Frustrating spins 1 on an elongated square pyramid

All 9 sites have spin s = 1. H = Σ J Sᵢ·Sⱼ over 16 bonds:
J = 1 on 1–2, 1–4, 1–5, 2–3, 2–6, 2–9, 3–4, 3–7, 4–8, 4–9, 5–6, 5–8, 6–7, 7–8
J = x on 1–9, 3–9
As x rises from 0, bound the first point x* at which the ground state's total spin changes.

Bounds are rounded outwards (lower ones down, upper ones up), and the intercepts and slopes of the states' lines are rounded up. Percentages come from the printed bounds.

Write H = A + xB. For x ≤ 0, Lieb–Mattis applies to the sublattices {1,3,6,8,9} and {2,4,5,7}, of spins 5×1 = 5 and 4×1 = 4, so S = 1. Let E be the lowest energy with S = 1, and F that of the other 9 sectors. Certified diagonalization (0.4 s) gives, at x = 0:
S | multiplets | energy ≥ | slope ⟨B⟩ ≤
0 | 232 | −15.571 | −0.124
1 | 603 | −17.519 | 1.924
2 | 750 | −16.149 | 1.908
3 | 672 | −14.061 | 1.897
4 | 468 | −11.237 | 1.897
The 5 sectors left out have energy ≥ −7.665.

Split B into solvable pieces, with S(…) summing spins:
  S₉·S(1,3) ≥ −1×(2 + 1) = −3
So B ≥ −3. By Weyl, F ≥ −16.149 − 3x while E's state at x = 0 gives E ≤ −17.518 + 1.924x, so x* ≥ 1.369/4.924 ≥ 0.278.

E and F are concave, so they lie above their chords and below their states' lines ⟨A⟩ + x⟨B⟩. The spin holds while one of E's lines is under F's chords, and has changed once one of F's lines is under E's chords. A coarse scan first finds the spin changed at x = 1, so start there.
x = 1: E ≥ −15.895 with line −15.501 − 0.392x, and F ≥ −16.368 (S = 0) with line −15.349 − 1.018x.
  −17.518 + 1.924x minus F's chord is −1.369 at 0 and 0.774 at 1, so x* ≥ 1×1.369/2.143 ≥ 0.63.
  −15.349 − 1.018x minus E's chord is 2.17 at 0 and −0.472 at 1, so x* ≤ 1×2.17/2.642 ≤ 0.83.
x = 0.7: E ≥ −16.216 with line −17.407 + 1.703x, and F ≥ −16.072 (S = 0) with line −15.402 − 0.955x.
  [0, 0.7] is safe: at worst, at 0.7, −16.214 < −16.072.
  −17.407 + 1.703x minus F's chord is −0.1429 at 0.7 and 0.664 at 1, so x* ≥ 0.7 + 0.3×0.1429/0.8069 ≥ 0.753.
  −15.402 − 0.955x minus E's chord is 0.1455 at 0.7 and −0.462 at 1, so x* ≤ 0.7 + 0.3×0.1455/0.6075 ≤ 0.772.
x = 0.78: E ≥ −16.0844 with line −17.2988 + 1.5571x, and F ≥ −16.1486 (S = 0) with line −15.3882 − 0.9747x.
  −17.2988 + 1.5571x minus F's chord is −0.13683 at 0.7 and 0.064338 at 0.78, so x* ≥ 0.7 + 0.08×0.13683/0.201168 ≥ 0.7544.
  −15.3882 − 0.9747x minus E's chord is 0.14551 at 0.7 and −0.064066 at 0.78, so x* ≤ 0.7 + 0.08×0.14551/0.209576 ≤ 0.7556.

So 0.7544 ≤ x* ≤ 0.7556. The width is 0.16% of the lower end, and Weyl's bound reached 37% of that end. To first order in x, S = 0 would cross at (−15.571 + 17.519)/(1.924 + 0.124) ≈ 0.951. Classical spins start to cant near 0.706. Further diagonalization finds a ground state with S = 0 at x = 0.758 and 1; S = 1 at x = 1.5, 2, 3, 5 and 10.